A three-state model of the dipole moment μ_z of isocyanic acid, bounded by hand

Isocyanic acid, CHNO, has the SMILES N=C=O, whose order numbers its heavy atoms. It is held planar, with these (y, z) in Å: N1 (−0.25, −0.73), C2 (−0.11, 0.48), O3 (−0.14, 1.65), H on N1 (0.51, −1.40). Take the Coulomb Hamiltonian Ĥ of 8 electrons (14 more are frozen) in 8 orbitals: 1a″² 8a′² 9a′² 2a″² of Hartree–Fock (RHF) in cc-pVDZ, and the lowest 4 of the 5 virtual combinations closest to the STO-3G space. A is the dipole moment μ_z, Σqz over all charges q, about the centre of nuclear charge (in D).

Keep only the RHF determinant Φ and the normalized parts 9a′ 2a″ → 10a′ 3a″ of ĤΦ and 9a′ → 10a′ of AΦ. In that order, rounding defines a finite model. With rows separated by semicolons, the energy above Φ's, in 0.01 Eh, is
H = [0, 15, 0; 15, 110, −9; 0, −9, 48],
and A = −1.761 + 0.1B, with
B = [0, 0, 47; 0, −29, 47; 47, 47, −16].
Enclose ⟨B⟩ in the lowest eigenvector ψ of H, whose eigenvalue is E₀. Bounds are rounded outwards.

The bounds on s² and 2sΔ, and the second proof's energy U, are rounded up before they are used. Widths and the percentage come from the printed numbers.

Without its first row and column, H has Gershgorin discs that start at 110 − 9 = 101 and 48 − 9 = 39. By interlacing, its second eigenvalue is at least β = 39. The discs of B give −110 ≤ B ≤ 78. A trial vector with mean energy U and variance σ² is within an angle of ψ whose sine s obeys s² ≤ σ²/(σ² + (β − U)²). If B has mean b and variance Δ² in it, splitting ψ along and across it gives b − 2sΔ − s²(b + 110) ≤ ⟨B⟩ ≤ b + 2sΔ + s²(78 − b).

Φ itself has U = b = 0, σ² = 15² = 225 and Δ² = 47² = 2209. So s² ≤ 225/(225 + 39²) ≈ 0.129, 2sΔ ≤ 33.8, and ⟨B⟩ lies in [−48, 44].

First-order perturbation theory gives (1, −15/110, 0/48), and 20 times that rounds to v = (20, −3, 0). Then v·v = 409, Hv = (−45, −30, 27) and Bv = (0, 87, 799), so U = −810/409 ≈ −1.98044, σ² = 3654/409 − U² ≈ 5.0118, b = −261/409 ≈ −0.638 and Δ² = 645970/409 − b² ≈ 1579. So s² ≤ 5.0118/(5.0118 + 40.98²) ≈ 0.00298, 2sΔ ≤ 4.34, and ⟨B⟩ lies in [−5.4, 4.0].

Correcting each entry but the first by its residual over H_ii − U gives (20, −3 + 35.9/112, −27/50), and 5 times that rounds to v = (100, −13, −3). Then v·v = 10178, Hv = (−195, 97, −27) and Bv = (−141, 236, 4137), so U = −20680/10178 ≈ −2.031833, σ² = 48163/10178 − U² ≈ 0.60372, b = −29579/10178 ≈ −2.906 and Δ² = 17190346/10178 − b² ≈ 1681. So s² ≤ 0.60372/(0.60372 + 41.032²) ≈ 0.000359, 2sΔ ≤ 1.56, and ⟨B⟩ lies in [−4.6, −1.3].

Correcting each entry but the first by its residual over H_ii − U gives (100, −13 − 70.6/112, −3 + 33.1/50), and 5 times that rounds to v = (500, −68, −12). Then v·v = 254768, Hv = (−1020, 128, 36) and Bv = (−564, 1408, 20496), so U = −519136/254768 ≈ −2.037681341, σ² = 1058080/254768 − U² ≈ 0.00096660, b = −623696/254768 ≈ −2.448 and Δ² = 422386576/254768 − b² ≈ 1652. So s² ≤ 0.00096660/(0.00096660 + 41.038²) ≈ 5.74×10⁻⁷, 2sΔ ≤ 0.0616, and ⟨B⟩ lies in [−2.51, −2.38].

A second proof needs no gap. If H + λB − L is positive, its mean in ψ gives λ⟨B⟩ ≥ L − E₀ ≥ L − U, with U = −2.03768 from the last v. Each L is just under the lowest eigenvalue of H + λB, found numerically, at the best of 12 round λ of each sign. For λ = 0.001 and L = −2.04022 that matrix is [2.04022, 15, 0.047; 15, 112.01122, −8.953; 0.047, −8.953, 50.02422]. Eliminating from the last row up, exactly but shown rounded, leaves [2.040176, 15.008412; 15.008412, 110.408872], and finally 2.040176 − 15.008412²/110.408872 ≈ 1×10⁻⁵. All pivots are positive, so ⟨B⟩ ≥ (−2.04022 + 2.03768)/0.001 = −2.54.

For λ = −0.001 and L = −2.03525 that matrix is [2.03525, 15, −0.047; 15, 112.06425, −9.047; −0.047, −9.047, 50.05125]. Eliminating from the last row up, exactly but shown rounded, leaves [2.035206, 14.991505; 14.991505, 110.428962], and finally 2.035206 − 14.991505²/110.428962 ≈ 4×10⁻⁶. All pivots are positive, so ⟨B⟩ ≤ (−2.03525 + 2.03768)/(−0.001) = −2.43.

The second proof's interval is 1.2 times narrower than the first proof's best. Together they put ⟨B⟩ in [−2.51, −2.43], and this model's ⟨A⟩ in [−2.012, −2.004] D. Diagonalization (uncertified) gives E₀ = −2.03769, a second eigenvalue of 46.8 against β = 39, and ⟨B⟩ = −2.482, of whose size the width is 3.2%. With all ¹A′ states of these orbitals, ⟨A⟩ would be −1.74; the bounds cover neither the truncation nor the rounding.